Ground-state bootstrap of an anharmonic well in a magnetic field

A spinless particle of unit mass and charge moves in ℝ², with ħ = 1, in a uniform field B = 1 across the plane. H = ½(p − A)² + V, with A = ½B(−y, x) and
  V = 0.5(x² + y²) + 2(x²y − y³/3) + 0.5(x⁴ + y⁴).
Bound the ground energy E₀ on both sides.

Bounds, including those on V and trial energies, are rounded outwards (lower ones down, upper ones up). Widths, growth factors and percentages come from the printed numbers, and keep two significant digits.

Expanded,
  H = 0.5p_x² + 0.5p_y² − 0.5xp_y + 0.5yp_x + 0.5x⁴ + 0.5y⁴ + 2x²y − (2/3)y³ + 0.625x² + 0.625y².
Means are averaged over the symmetry x → −x with complex conjugation. The equations of motion are
  i[H, x] = p_x + 0.5y
  i[H, y] = p_y − 0.5x
  i[H, p_x] = 0.5p_y − 2x³ − 4xy − 1.25x
  i[H, p_y] = −0.5p_x − 2y³ − 2x² + 2y² − 1.25y
and stationarity gives
  O = x: ⟨p_x⟩ + 0.5⟨y⟩ = 0
  O = p_y: −0.5⟨p_x⟩ − 2⟨y³⟩ − 2⟨x²⟩ + 2⟨y²⟩ − 1.25⟨y⟩ = 0
  O = xy: ⟨xp_y⟩ + ⟨yp_x⟩ − 0.5⟨x²⟩ + 0.5⟨y²⟩ = 0
  O = xp_x: ⟨p_x²⟩ + 0.5⟨xp_y⟩ + 0.5⟨yp_x⟩ − 2⟨x⁴⟩ − 4⟨x²y⟩ − 1.25⟨x²⟩ = 0
  O = yp_y: ⟨p_y²⟩ − 0.5⟨xp_y⟩ − 0.5⟨yp_x⟩ − 2⟨y⁴⟩ − 2⟨x²y⟩ + 2⟨y³⟩ − 1.25⟨y²⟩ = 0
No operator lowers the ground energy, so ⟨O†[H, O]⟩ ≥ 0:
  O = x − iy: −⟨xp_y⟩ + ⟨yp_x⟩ + 0.5⟨x²⟩ + 0.5⟨y²⟩ + 1 ≥ 0
  O = p_x + ip_y: −0.5⟨p_x²⟩ − 0.5⟨p_y²⟩ + 2⟨x³p_y⟩ − 2⟨y³p_x⟩ − 2⟨x²p_x⟩ + 4⟨xyp_y⟩ + 2⟨y²p_x⟩ + 1.25⟨xp_y⟩ − 1.25⟨yp_x⟩ + 3⟨x²⟩ + 3⟨y²⟩ + 1.25 ≥ 0
  O = p_x − ip_y: 0.5⟨p_x²⟩ + 0.5⟨p_y²⟩ − 2⟨x³p_y⟩ + 2⟨y³p_x⟩ + 2⟨x²p_x⟩ − 4⟨xyp_y⟩ − 2⟨y²p_x⟩ − 1.25⟨xp_y⟩ + 1.25⟨yp_x⟩ + 3⟨x²⟩ + 3⟨y²⟩ + 1.25 ≥ 0
  O = p_x − ix: −⟨p_x²⟩ + 0.5⟨xp_y⟩ − 0.5⟨yp_x⟩ − 2⟨x⁴⟩ − 4⟨x²y⟩ + 1.75⟨x²⟩ + 2⟨y⟩ + 1.125 ≥ 0
  O = p_y − iy: −⟨p_y²⟩ + 0.5⟨xp_y⟩ − 0.5⟨yp_x⟩ − 2⟨y⁴⟩ − 2⟨x²y⟩ + 2⟨y³⟩ + 1.75⟨y²⟩ − 2⟨y⟩ + 1.125 ≥ 0
Products of x and p are Weyl-ordered.

The lowest Landau level and V ≥ −0.001, which a sum of squares proves, give E₀ ≥ 0.499. With mixed moments, H equals 1.23 + v†Gv, where the positive pivots of G's Gaussian elimination show that it is a sum of squares:
  v = (ip_y, p_x, y², ixy, x², y, ix, 1), G = [0.5, 0.181, −0.243, 0, 0.433, 0.694, −0.25, −0.0684; 0.181, 0.5, 0, −0.289, 0, 0.25, −0.683, 0; −0.243, 0, 0.5, −0.058, −0.1, −1/3, 0.001, −0.17; 0, −0.289, −0.058, 0.2, 0.104, 0.001, 0.395, −0.0165; 0.433, 0, −0.1, 0.104, 0.5, 0.605, −0.003, −0.155; 0.694, 0.25, −1/3, 0.001, 0.605, 0.965, −0.345, −0.0985; −0.25, −0.683, 0.001, 0.395, −0.003, −0.345, 0.935, 0; −0.0684, 0, −0.17, −0.0165, −0.155, −0.0985, 0, 0.147], pivots ≈ 0.50, 0.43, 0.36, 0.0078, 0.013, 0.0014, 0.0018, 0.014
So E₀ ≥ 1.23.

By themselves, squares O†O with O above weight 2 add nothing, since their leading terms can't cancel. They count in the rows that impose both ⟨O†O⟩ ≥ 0 and ⟨O†[H, O]⟩ ≥ 0. The weights are 1 for x and y and 2 for each momentum. The table has the least and greatest ⟨H⟩ that the constraints allow, for all O up to a weight, from exactly checked semidefinite duals. The width between them is relative to E₀ − min V ≈ 1.41.

constraints | free moments | lower | upper | width | seconds
squares only | 16 | 1.24 | none | — | 0.02
both, weight 2 | 13 | 1.24 | 2.18 | 0.67 | 0.04
both, weight 3 | 27 | 1.4066 | 1.459 | 0.037 | 0.1
both, weight 4 | 43 | 1.413103 | 1.41379 | 4.9×10⁻⁴ | 0.4
both, weight 5 | 70 | 1.41314948 | 1.41315050 | 7.2×10⁻⁷ | 2

A trial state with 46 oscillator states a mode gives E₀ ≤ 1.41314958. With constraints left out at weight 4, each bound's distance from the opposite end of the best interval, [1.41314948, 1.41314958], grows by the factor in brackets:

restriction | lower | upper
momenta appear in no product | 1.395 (×390) | 2.14 (×1100)
no product of two momenta | 1.41290 (×5.4) | 1.4144 (×2.0)
no O above weight 2 mixes variables | 1.4116 (×33) | 1.435 (×34)
⟨O†[H, O]⟩ ≥ 0 only to weight 3, stationarity kept | 1.4083 (×100) | 1.452 (×61)
⟨O†O⟩ only to weight 3 | 1.4116 (×33) | 1.425 (×19)

With ⟨H⟩ at most the trial state's energy, the constraints bound other means, beside uncertified values.

mean of | certified at weight 4 | an optimum with squares only
L = xp_y − yp_x | [0.02385, 0.02416] | 0.044
x² + y² | [0.65744, 0.65798] | 0.81
y | [−0.03519, −0.03465] | −0.0057
x² − y² | [0.01599, 0.01650] | −0.017
(x² + y²)² | [0.8560, 0.8580] | 0.69

The trial states (x + iy)ᵐ exp(−(x² + y²)/4v) have energies
  m = 0: 0.25/v + 1.25v + 3v² ≤ 1.477 at v = 0.29
  m = 1: 0.5/v − 0.5 + 2.5v + 9v² ≤ 2.682 at v = 0.26
At B = 0, weight 4 and a trial state put the ground energy in [1.335424, 1.335478], so the diamagnetic shift is in [0.0776714, 0.0777256]. Keeping the zero-field state adds B²⟨x² + y²⟩/8 ≈ 0.08535, which is 9.8% above the shift's upper bound. In other fields, at weight 4:

B | E₀ | ⟨xp_y − yp_x⟩
0.5 | [1.35512, 1.35607] | [0.0119, 0.0125]
1.5 | [1.50624, 1.50678] | [0.0340, 0.0350]
2 | [1.63008, 1.63055] | [0.0433, 0.0445]